The Neumann gap of a polyomino of 15 squares

· · · A · · ·
B C · D · · ·
· E F G · H I
J K L M N O ·

With ∂ψ/∂n = 0 on the boundary of these 15 unit squares, the continuum −∇² has λ₁ = 0. Bound λ₂. Does the Payne–Weinberger bound for convex regions survive?

Bounds are rounded outwards (lower ones down, upper ones up). Widths and ratios come from the printed bounds.

Let m be the mean of ψ on a square. Over adjacent pairs, Σ(m − m′)² ≤ ∫|∇ψ|², and the variance within the squares is at most ∫|∇ψ|²/π². Adding the variances between and within them gives 1/λ₂ ≤ 1/a + 1/π², where a is the gap of the squares' graph Laplacian.

Dropping EK and FL leaves a tree. Join every pair of squares by its path. By Cauchy–Schwarz, 15/a is at most the largest total length of the paths through one link.

link | smaller side | sizes | each side's summed distances to it | total length
GM | ABCDEFG | 7, 8 | 13, 16 | 7×8 + 8×13 + 7×16 = 272
FG | BCEF | 4, 11 | 6, 27 | 4×11 + 11×6 + 4×27 = 218
MN | HINO | 4, 11 | 6, 26 | 4×11 + 11×6 + 4×26 = 214
EF | BCE | 3, 12 | 3, 38 | 3×12 + 12×3 + 3×38 = 186
NO | HIO | 3, 12 | 3, 37 | 3×12 + 12×3 + 3×37 = 183
LM | JKL | 3, 12 | 3, 30 | 3×12 + 12×3 + 3×30 = 162
CE | BC | 2, 13 | 1, 50 | 2×13 + 13×1 + 2×50 = 139
HO | HI | 2, 13 | 1, 49 | 2×13 + 13×1 + 2×49 = 137
KL | JK | 2, 13 | 1, 42 | 2×13 + 13×1 + 2×42 = 123
DG | AD | 2, 13 | 1, 34 | 2×13 + 13×1 + 2×34 = 107
BC | B | 1, 14 | 0, 63 | 14 + 63 = 77
HI | I | 1, 14 | 0, 62 | 14 + 62 = 76
JK | J | 1, 14 | 0, 55 | 14 + 55 = 69
AD | A | 1, 14 | 0, 47 | 14 + 47 = 61

So a ≥ 15/272 and λ₂ ≥ 0.0548. The full Laplacian has the diagonal (1, 1, 2, 2, 3, 3, 3, 2, 1, 1, 3, 3, 3, 2, 2). With 0.118 taken off it, the pivots are 0.882, 0.882, 0.748, 0.748, 1.55, 2.23, 1.10, 1.88, 0.351, 0.882, 0.838, −0.113, 32.2, 1.85, 0.0052. Only L's is negative, so a > 0.118 and λ₂ ≥ 0.116. From above, try a bilinear ψ with these corner values:

  ·   ·   ·  −5  −5   ·   ·   ·
−12 −11 −11  −5  −5   ·   ·   ·
−12 −11  −9  −4  −3  21  22  23
−10  −9  −7  −3   3  16  20  23
−10  −9  −7  −2   6  14  18   ·

Summed from A to O, ∫|∇ψ|² = (0 + 6 + 16 + 16 + 48 + 136 + 172 + 120 + 34 + 6 + 24 + 124 + 322 + 688 + 120)/6 = 916/3, ∫ψ² = (900 + 4764 + 3976 + 658 + 2940 + 1258 + 190 + 14100 + 17440 + 3252 + 2316 + 874 + 196 + 3760 + 10464)/36 = 16772/9 and ∫ψ = −1/2. Without its mean, ψ gives λ₂ ≤ 0.164. On triangles of diameter h, Crouzeix–Raviart elements with Liu's correction, and conforming linear ones, give these lower and upper bounds:

h | edges | lower | upper | width/upper | time
1 | 104 | 0.132 | 0.165 | 20% | 20 ms
1/2 | 388 | 0.140 | 0.154 | 9.1% | 20 ms
1/4 | 1496 | 0.1438 | 0.1491 | 3.6% | 60 ms
1/8 | 5872 | 0.1453 | 0.1474 | 1.4% | 0.3 s (also bounding λ₃ to λ₆)

The farthest corners are 7 apart across and 2 in height. For a convex region, Payne and Weinberger would give λ₂ ≥ π²/53 = 0.186. Here that is false: it is 1.26 times the upper bound 0.1474, and the bilinear trial state already refutes it.